6 + 5 unequal charges on the sphere S² with the Riesz repulsion 1/r²

11 classical particles lie on the unit sphere in ℝ³: 6 of kind A with charge q = 1 and 5 of kind B with charge q = 10. A pair at chord distance r has the energy qq′ times 1/r². Enclose the lowest total energy E₀.

Bounds are rounded outwards (lower ones down, upper ones up). Unless stated otherwise, gaps come from the printed bounds, and shares of the gap are rounded so that they add up.

With t = x·y = 1 − r²/2, two unit charges have f(t) = 1/(2 − 2t). The zonal polynomials of S² are P₁ = t, P₂ = (3t² − 1)/2, P₃ = (5t³ − 3t)/2, P₄ = (35t⁴ − 30t² + 3)/8, … By the addition theorem, Σ_ij z_i z_j P_k(t_ij) ≥ 0 for any weights z.

First take z = q. Then any h = Σ c_k P_k ≤ f with c₁, c₂, … ≥ 0 gives E₀ ≥ [3136c₀ − 506h(1)]/2, as Σq = 56 and Σq² = 506. That is the Delsarte–Yudin problem for M = 1568/253 ≈ 6.198 equal particles. If their low multipoles vanished, a particle's partners would have Σ t^j = M⟨t^j⟩ − 1, with the uniform average ⟨t^j⟩, that is −1, 1.0659, −1, 0.2395, … The best h of degree m touches f at the nodes t of their Gauss or Radau rule, with weights w, and proves 253 Σ w f. The table uses the unrounded t and w.
m | t (w) | f(t) | lower bound
1 | −0.192 (5.2) | 0.4193 | 551.4
2 | −1 (1.06), 0.016 (4.13) | 0.2500, 0.5080 | 598.4
3 | −0.942 (1.2), 0.032 (4) | 0.2575, 0.5164 | 600.6

A single h touches f at the same t for all pairs, whatever their charges. Instead give pairs of the kinds a and b their own h_ab = c_ab + Σ G_k[a, b] P_k ≤ f. If the matrices G_k are positive semidefinite, each multipole term T_k = ½ Σ_ij q_i q_j G_k[a_i, a_j] P_k(t_ij) is nonnegative, and E is a constant plus Σ_pairs qq′(f − h_ab) + Σ T_k. A certificate of degree 4, checked in interval arithmetic, is
h_AA = 0.80261 + 1.3474 P₁ + 1.3496 P₂ + 1.1395 P₃ + 0.5716 P₄
h_AB = 0.73116 + 0.8511 P₁ + 0.5432 P₂ + 0.214 P₃ + 0.0255 P₄
h_BB = 0.60799 + 0.5377 P₁ + 0.2187 P₂ + 0.0402 P₃ + 0.0012 P₄
The G_k pass an exact positivity test, with determinants 0.00013, 9.1×10⁻⁵, 1.2×10⁻⁵, 3.6×10⁻⁵. The constant is qq′c_ab for each pair, less ½q² Σ_k G_k[a, a] for each particle:
E₀ ≥ 15 × 0.80261 + 300 × 0.73116 + 1000 × 0.60799 − 3 × 4.4081 − 250 × 0.7978 = 626.70285.

Semidefinite programs give the best certificates. The middle columns are the dual optimum's nearest shell with at least 0.05 partners, as t (partners), and are uncertified.
degree | A around A | A around B | B around B | lower bound | seconds
1 | 0.12 (5) | −0.045 (6) | −0.24 (4) | 555.1 | 0.07
2 | 0.482 (5) | 0.253 (4.32) | −0.078 (3.35) | 608.9 | 0.1
4 | 0.762 (1.83) | 0.401 (3.67) | −0.086 (3.33) | 626.79 | 0.2
5 | 0.775 (1) | 0.427 (3.7) | −0.08 (3.19) | 628.78 | 0.2
9 | 0.744 (0.82) | 0.456 (3.48) | −0.068 (2.96) | 630.60 | 0.5
16 | 0.744 (0.82) | 0.457 (3.47) | −0.07 (2.97) | 630.61 | 0.8

The best of 800 numerical descents (point group D3h) has its nearest pairs in these ranges (up to four in a row).
pairs | t (partners) | energy of all such pairs
A around A | 0.7 (1), −0.28 (2), −0.57 (2) | 9.27
A around B | 0.46 (2.4), 0.39 (1.2), −0.39 (1.2), −0.92 (1.2) | 197.50
B around B | 0 (2.4), −0.5 (1.2), −1 (0.4) | 425.00
So 630.61 ≤ E₀ ≤ 631.77. Relative to the upper bound, the gap is 4.9% with a single h of degree 3, and with matrices 12% at degree 1, 3.6% at 2, 0.79% at 4, 0.47% at 5, 0.19% at 9 and 0.18% at 16.

From unrounded values, the last gap comes from f − h on BB pairs (19%), f − h on AB pairs (14%), T₉ (14%), T₅ (14%) and other terms, each no larger (39% in all). In the degree-16 certificate, the top eigenvectors of G₁, G₂, …, times the charges, weight a B 5.63, 3.88, 1.75, 0.15, −1.02, −1.67, −0.92, 0.53 times as much as an A, against the charge ratio 10.